Weighted clusters for the spin-1/2 XY model on a modulated face-centred cubic lattice, J = (−1, 0.6), Δ = 0

Spins 1/2 sit on an infinite face-centred cubic lattice with a periodic pattern of couplings. Its 3D cell has four sites (A1 to A4), and A2(−1,0,−1) is A2 shifted by (−1,0,−1) cells. Each cell's 24 bonds form two symmetry classes:
class 1, J₁ = −1: A1–A2, A1–A2(−1,0,−1), A1–A3, A1–A3(0,1,−1), A1–A4, A1–A4(−1,1,0), A2–A3, A2–A3(1,1,0), A2–A4, A2–A4(0,1,1), A3–A4, A3–A4(−1,0,1) (making separate nets)
class 2, J₂ = 0.6: A1–A2(−1,0,0), A1–A2(0,0,−1), A1–A3(0,1,0), A1–A3(0,0,−1), A1–A4(−1,0,0), A1–A4(0,1,0), A2–A3(1,0,0), A2–A3(0,1,0), A2–A4(0,1,0), A2–A4(0,0,1), A3–A4(−1,0,0), A3–A4(0,0,1) (making a connected net)
H = Σ J (SˣᵢSˣⱼ + SʸᵢSʸⱼ + Δ SᶻᵢSᶻⱼ) counts each bond once, with Δ = 0 and ħ = 1. Bound the ground-state energy per site, e.

Bounds are rounded outwards (lower ones down, upper ones up). Gaps and percentages come from the printed numbers.

Let t₁, t₂ be the means of ⟨SˣSˣ + SʸSʸ⟩ over each class and z₁, z₂ those of ⟨SᶻSᶻ⟩ over each class. Then e = −3t₁ + 1.8 t₂. One bond splits by its total Sᶻ, with levels −0.5, 0.5, 0 in class 1; −0.3, 0.3, 0 in class 2. Term by term, e ≥ −3 × 0.5 − 3 × 0.3 = −2.4000.

Any state bounds e from above. These repeat a unit along the given cell vectors, perhaps with commuting or disjoint gates on top, so that interval arithmetic can evaluate them on the infinite lattice.
optimized unit | repeated by | e ≤
eight unentangled spins | (1,1,0) (1,0,1) (0,1,1) | −1.2 + 10⁻⁶
eight spins with 48 commuting gates exp(−iθSᶻSᶻ), one a bond, in local axes | (1,1,0) (1,0,1) (0,1,1) | −1.2351
one 16-site cluster | (1,1,−2) (1,0,1) (0,1,1) | −1.2170
one 16-site cluster joined by four 4-site gates | (1,1,−2) (1,0,1) (0,1,1) | −1.2294

For Anderson's cluster bound, spread one cell's total couplings, −12 for t₁, 7.2 for t₂, 0 for z₁ and 0 for z₂, over the matching terms in a cluster, to make an operator W. Averaged over its symmetry copies, ⟨W⟩ = 4e in the ground state, so e ≥ λ/4 for its lowest eigenvalue λ. The weights can be tuned, and other terms added with weights that cancel over equivalent places, since neither changes that average. These are six of 50 clusters tried with tuned weights, each the best trade-off of bound and simplicity in its size range, except V, picked as a weaker contrast:
I, a class-1 triangle with two of its 22 neighbours: A1, A2, A4, A3, A2(0,0,−1)
II, A1 with six of its twelve neighbours: A1, A2(−1,0,−1), A3(0,0,−1), A4(−1,0,0), A3, A4, A2
III, A1 with eight of its twelve neighbours: A1, A3(0,0,−1), A4(−1,0,0), A3, A4, A2(−1,0,0), A2(0,0,−1), A3(0,1,−1), A4(−1,1,0)
IV, A1 with ten of its twelve neighbours: A1, A2(−1,0,−1), A3(0,0,−1), A4(−1,0,0), A3, A4, A2, A2(−1,0,0), A2(0,0,−1), A3(0,1,−1), A4(−1,1,0)
V, a class-1 triangle with nine of its 22 neighbours: A1, A2, A4, A1(1,0,0), A2(0,0,−1), A4(0,1,0), A3(1,0,0), A3(0,1,0), A3(0,0,−1), A3(1,1,0), A3(1,0,−1), A3(0,1,−1)
VI, A1 with its twelve neighbours: A1, A2(−1,0,0), A2(0,0,−1), A3(0,1,0), A3(0,0,−1), A4(−1,0,0), A4(0,1,0), A2, A3, A4, A2(−1,0,−1), A3(0,1,−1), A4(−1,1,0)

The table has certified lower bounds on e, with the number of free weights in brackets. The gap is from a row's best bound to the best trial state's energy, relative to that energy's magnitude, 1.2351.
cluster | sites | bonds by class | equal weights | tuned weights | added pair terms | added four-site terms | gap | seconds
I | 5 | 6+2 | −1.4741 | −1.4547 (6) | none free | −1.4497 (10) | 17% | 0.1
II | 7 | 8+6 | −1.4041 | −1.3804 (14) | none free | −1.3802 (42) | 12% | 0.4
III | 9 | 9+10 | −1.3846 | −1.3432 (18) | −1.3427 (26) | not run | 8.7% | 0.7
IV | 11 | 15+12 | −1.3472 | −1.3129 (28) | −1.3128 (48) | not run | 6.3% | 2
V | 12 | 12+18 | −1.3515 | −1.3383 (4) | −1.3281 (6) | −1.3277 (40) | 7.5% | 2
VI | 13 | 18+18 | −1.3322 | −1.2975 (6) | −1.2972 (8) | not run | 5.0% | 2
On VI, tuned weights close 36% of the gap from −1.3322 and added pair terms 0.31%. The 11 sites of IV beat the 12 of V by 0.0149.

Number the sites of V from 1 to 12. Each row's terms share its weight evenly.
for | terms | equal weight | mean in a ground state of that W | tuned weight
t₁ | 1–2, 1–3, 2–3, 4–5, 4–6, 5–6 | −6 | 0.273 | −4.9
t₁ | 1–12, 2–10, 3–11, 4–7, 5–9, 6–8 | −6 | 0.313 | −7.1
t₂ | 1–5, 1–6, 2–4, 2–6, 3–4, 3–5 | 2.4 | −0.253 | 7.9
t₂ | 1–8, 1–9, 2–7, 2–8, 3–7, 3–9, 4–10, 4–11, 5–11, 5–12, 6–10, 6–12 | 4.8 | −0.267 | −0.7
z₁ | 1–2, 1–3, 2–3, 4–5, 4–6, 5–6 | 0 | −0.035 | 3.6
z₁ | 1–12, 2–10, 3–11, 4–7, 5–9, 6–8 | 0 | −0.066 | −3.6
z₂ | 1–5, 1–6, 2–4, 2–6, 3–4, 3–5 | 0 | −0.015 | −4.2
z₂ | 1–8, 1–9, 2–7, 2–8, 3–7, 3–9, 4–10, 4–11, 5–11, 5–12, 6–10, 6–12 | 0 | −0.026 | 4.2
Equal weights let t₁ be 0.273 on 1–2 but 0.313 on the equivalent 1–12. Tuning gives these two terms the weights −0.82 and −1.2, and both means become 0.286 in a mixture of the tuned W's lowest states. For total Sᶻ = 0, 1, 2, 3, 4, W's lowest levels are −5.3530, −5.2837, −5.0602, −4.6128, −3.7448, and no other sector goes below the least of them. With these rounded weights, interval Cholesky factorization proves W ≥ −5.3530, so e ≥ −1.3383.

That optimum still tells apart operators that the lattice makes equivalent. Added terms equalize the set below, the best of up to four tried, using one of the two further free weights.
added terms | mean beforehand | weight
SˣSˣ + SʸSʸ on 1–4, 2–5, 3–6 | −0.252 | 2.46
SˣSˣ + SʸSʸ on 7–10, 7–11, 8–10, 8–12, 9–11, 9–12 | −0.279 | −2.46
The eight earlier weights are now 3.19, −15.19, 1.22, 5.98, 13.12, −13.12, 3.06, −3.06. With this rounding, W ≥ −5.3140, so e ≥ −1.3285, a gain of 0.0098. The table's −1.3281 comes from a separate certificate, with all six free weights tuned to seven decimals.

The best lower bound is the table's entry for VI with added pair terms, whose certificate isn't printed. So −1.2972 ≤ e ≤ −1.2351, which is 0.0351 to 0.0972 below the unentangled state's −1.2. Quantum Monte Carlo on 864 sites at temperature 1/40 gives an uncertified −1.2402 ± 0.0003, 92% of the way from the lower bound to the upper.
uncertified mean | optimum of cluster VI | best trial state | difference × coefficient in e
t₁ | 0.2734 | 0.2600 | 0.0402
t₂ | −0.2649 | −0.2528 | 0.0218
z₁ | −0.0238 | −0.0153 | 0.0000
z₂ | −0.0166 | −0.0091 | 0.0000
The last column adds up to 0.0620, which differs from cluster VI's gap of 0.0621 owing to rounding.

Retuning cluster IV, without added terms, at other values of Δ gives these bounds, beside its uncertified means:
Δ | e ≥ | t₁ | t₂ | z₁ | z₂
−0.6 | −1.3453 | 0.28 | −0.26 | −0.03 | −0.01
−0.4 | −1.3318 | 0.28 | −0.26 | −0.03 | −0.02
−0.2 | −1.3209 | 0.28 | −0.27 | −0.03 | −0.02
0.2 | −1.3077 | 0.27 | −0.28 | −0.02 | −0.03
0.4 | −1.3060 | 0.27 | −0.28 | −0.02 | −0.03
0.8 | −1.3186 | 0.25 | −0.28 | −0.005 | −0.05
Used as a trial state at another Δ, the original ground state has energy e + (−3z₁ + 1.8 z₂)(Δ), which can't be below that row's bound. Since e ≤ −1.2351, Δ = 0.8 gives −3z₁ + 1.8 z₂ ≥ (−1.3186 + 1.2351)/0.8 ≥ −0.105 and Δ = −0.6 gives −3z₁ + 1.8 z₂ ≤ (−1.3453 + 1.2351)/(−0.6) ≤ 0.184.